A three-state model of the dipole moment μ_z of nitrogen dioxide, bounded by hand

Nitrogen dioxide, NO₂, lies in the yz plane, with z pointing from N along the bisector of its two equal bonds. It has N–O = 1.19 Å and ∠ONO = 135°. Take the Coulomb Hamiltonian Ĥ of 15 electrons (8 more are frozen) in 10 orbitals: 2b₂² 4a₁² 5a₁² 3b₂² 1b₁² 4b₂² 1a₂² 6a₁¹ of Hartree–Fock (ROHF) in cc-pVDZ, and the lowest 2 of the 3 virtual combinations closest to the STO-3G space. A is the dipole moment μ_z, Σqz over all charges q, about the centre of nuclear charge (in D).

Keep only the ROHF determinant Φ and the normalized parts 4b₂ 1a₂ → 6a₁ 2b₁ of ĤΦ and 5a₁ → 6a₁ of AΦ. In that order, rounding defines a finite model. With rows separated by semicolons, the energy above Φ's, in 0.01 Eh, is
H = [0, 12, 0; 12, 76, 18; 0, 18, 39],
and A = −0.776 + 0.1B, with
B = [0, 0, 14; 0, 29, 0; 14, 0, 7].
Enclose ⟨B⟩ in the lowest eigenvector ψ of H, whose eigenvalue is E₀. Bounds are rounded outwards.

The bounds on s² and 2sΔ, and the second proof's energy U, are rounded up before they are used. Widths and the percentage come from the printed numbers.

Without its first row and column, H has Gershgorin discs that start at 76 − 18 = 58 and 39 − 18 = 21. By interlacing, its second eigenvalue is at least β = 21. The discs of B give −14 ≤ B ≤ 29. A trial vector with mean energy U and variance σ² is within an angle of ψ whose sine s obeys s² ≤ σ²/(σ² + (β − U)²). If B has mean b and variance Δ² in it, splitting ψ along and across it gives b − 2sΔ − s²(b + 14) ≤ ⟨B⟩ ≤ b + 2sΔ + s²(29 − b).

Φ itself has U = b = 0, σ² = 12² = 144 and Δ² = 14² = 196. So s² ≤ 144/(144 + 21²) ≈ 0.247, 2sΔ ≤ 14.0, and ⟨B⟩ lies in [−18, 22].

First-order perturbation theory gives (1, −12/76, 0/39), and 20 times that rounds to v = (20, −3, 0). Then v·v = 409, Hv = (−36, 12, −54) and Bv = (0, −87, 280), so U = −756/409 ≈ −1.84841, σ² = 4356/409 − U² ≈ 7.2337, b = 261/409 ≈ 0.638 and Δ² = 85969/409 − b² ≈ 209.8. So s² ≤ 7.2337/(7.2337 + 22.848²) ≈ 0.0137, 2sΔ ≤ 3.40, and ⟨B⟩ lies in [−3.0, 4.5].

Correcting each entry but the first by its residual over H_ii − U gives (20, −3 − 6.5/77.8, 54/40.8), and 5 times that rounds to v = (100, −15, 7). Then v·v = 10274, Hv = (−180, 186, 3) and Bv = (98, −435, 1449), so U = −20769/10274 ≈ −2.02151, σ² = 67005/10274 − U² ≈ 2.4353, b = 26468/10274 ≈ 2.576 and Δ² = 2298430/10274 − b² ≈ 217.1. So s² ≤ 2.4353/(2.4353 + 23.022²) ≈ 0.00458, 2sΔ ≤ 2.00, and ⟨B⟩ lies in [0.5, 4.7].

Correcting each entry but the first by its residual over H_ii − U gives (100, −15 − 155.7/78, 7 − 17.2/41), and 5 times that rounds to v = (500, −85, 33). Then v·v = 258314, Hv = (−1020, 134, −243) and Bv = (462, −2465, 7231), so U = −529409/258314 ≈ −2.049479, σ² = 1117405/258314 − U² ≈ 0.12540, b = 679148/258314 ≈ 2.629 and Δ² = 58577030/258314 − b² ≈ 219.9. So s² ≤ 0.12540/(0.12540 + 23.049²) ≈ 0.000236, 2sΔ ≤ 0.456, and ⟨B⟩ lies in [2.16, 3.10].

A second proof needs no gap. If H + λB − L is positive, its mean in ψ gives λ⟨B⟩ ≥ L − E₀ ≥ L − U, with U = −2.0494 from the last v. Each L is just under the lowest eigenvalue of H + λB, found numerically, at the best of 12 round λ of each sign. For λ = 0.02 and L = −1.9973 that matrix is [1.9973, 12, 0.28; 12, 78.5773, 18; 0.28, 18, 41.1373]. Eliminating from the last row up, exactly but shown rounded, leaves [1.99539, 11.87748; 11.87748, 70.70124], and finally 1.99539 − 11.87748²/70.70124 ≈ 3×10⁻⁵. All pivots are positive, so ⟨B⟩ ≥ (−1.9973 + 2.0494)/0.02 = 2.605.

For λ = −0.02 and L = −2.1128 that matrix is [2.1128, 12, −0.28; 12, 77.5328, 18; −0.28, 18, 40.9728]. Eliminating from the last row up, exactly but shown rounded, leaves [2.11089, 12.12301; 12.12301, 69.62511], and finally 2.11089 − 12.12301²/69.62511 ≈ 5×10⁻⁵. All pivots are positive, so ⟨B⟩ ≤ (−2.1128 + 2.0494)/(−0.02) = 3.17.

The second proof's interval is 1.7 times narrower than the first proof's best. Together they put ⟨B⟩ in [2.605, 3.1], and this model's ⟨A⟩ in [−0.5155, −0.466] D. Diagonalization (uncertified) gives E₀ = −2.0524, a second eigenvalue of 32.3 against β = 21, and ⟨B⟩ = 2.887, of whose size the width is 17%. With all ²A₁ states of these orbitals, ⟨A⟩ would be −0.40; the bounds cover neither the truncation nor the rounding.